Zero-energy scattering off a soft barrier

(a) In three dimensions H = −∇² + V (ħ²/2m = 1), with V = 40r² − 40r³ for r < 1 and V = 0 beyond. The regular zero-energy solution with ℓ = 0 has the radial part 1 − a/r outside. Enclose a.
(b) The regular zero-energy solution with ℓ = 1 has the radial part r(1 − a/r³) outside. The rest is as in (a).

Bounds are rounded outwards (lower ones down, upper ones up). Gaps and percentages come from the rounded numbers as printed.

(a) Write that part as f. Then f + Kf = 1, where K takes each rⁿ in Vf to (n + 3 − rⁿ⁺²)/((n + 2)(n + 3)). K is positive for the product (f, g) = ∫Vfg r²dr, and a = (1, (1 + K)⁻¹1). The Born terms are mₖ = (1, Kᵏ1).

m₀ = (1, 1) = 8 − 20/3 = 4/3. As K ≥ 0, a ≤ 4/3 < 1.3334.

K1 = 2 − 2r⁴ + 4r⁵/3, so m₁ = (1, K1) = 16 − 40/3 − 80/9 + 40/3 − 160/33 = 224/99. Schwinger's a ≥ 2(1, g) − (g, (1 + K)g) with constant g gives a ≥ m₀²/(m₀ + m₁) = (4/3)²/(356/99) = 44/89 > 0.4943.

m₂ = (K1, K1) = 32 − 80/3 − 320/9 + 160/3 − 640/33 + 160/13 − 80/3 + 512/27 − 40/9 = 14968/3861. The same step on m₀ − a = (1, K(1 + K)⁻¹1) gives a ≤ m₀ − m₁²/(m₁ + m₂) = 4/3 − (224/99)²/(23704/3861) = 48836/97779 < 0.4995.

So 0.4943 ≤ a ≤ 0.4995, a gap of 1.0% of a itself. Numerically (uncertified) a ≈ 0.49891. On the same scale the lower bound misses it by 0.92%, and the upper bounds 1.3334 and 0.4995 by 167% and 0.12%. The partial sums of the Born series Σ(−1)ᵏmₖ are 1.33, −0.929 and 2.95, and it diverges, since its terms have begun to grow.

(b) Write that part as rf. Then f + Kf = 1, where K takes each rⁿ in Vf to ((n + 5)/3 − rⁿ⁺²)/((n + 2)(n + 5)). K is positive for the product (f, g) = (1/3)∫Vfg r⁴dr, and a = (1, (1 + K)⁻¹1).

m₀ = (1, 1) = 40/21 − 5/3 = 5/21. As K ≥ 0, a ≤ 5/21 < 0.23810.

K1 = 2/3 − 10r⁴/7 + r⁵, so m₁ = (1, K1) = 80/63 − 10/9 − 400/231 + 170/63 − 40/39 = 100/1001. Schwinger's a ≥ 2(1, g) − (g, (1 + K)g) with constant g gives a ≥ m₀²/(m₀ + m₁) = (5/21)²/(145/429) = 715/4263 > 0.16772.

m₂ = (K1, K1) = 160/189 − 20/27 − 1600/693 + 680/189 − 160/117 + 800/441 − 200/49 + 360/119 − 20/27 = 142400/3216213. The same step on m₀ − a = (1, K(1 + K)⁻¹1) gives a ≤ m₀ − m₁²/(m₁ + m₂) = 5/21 − (100/1001)²/(463700/3216213) < 0.16888.

So 0.16772 ≤ a ≤ 0.16888, a gap of 0.69% of a itself. Numerically (uncertified) a ≈ 0.168794. On the same scale the lower bound misses it by 0.64%, and the upper bounds 0.23810 and 0.16888 by 41% and 0.051%. The partial sums of the Born series Σ(−1)ᵏmₖ are 0.238, 0.138 and 0.182.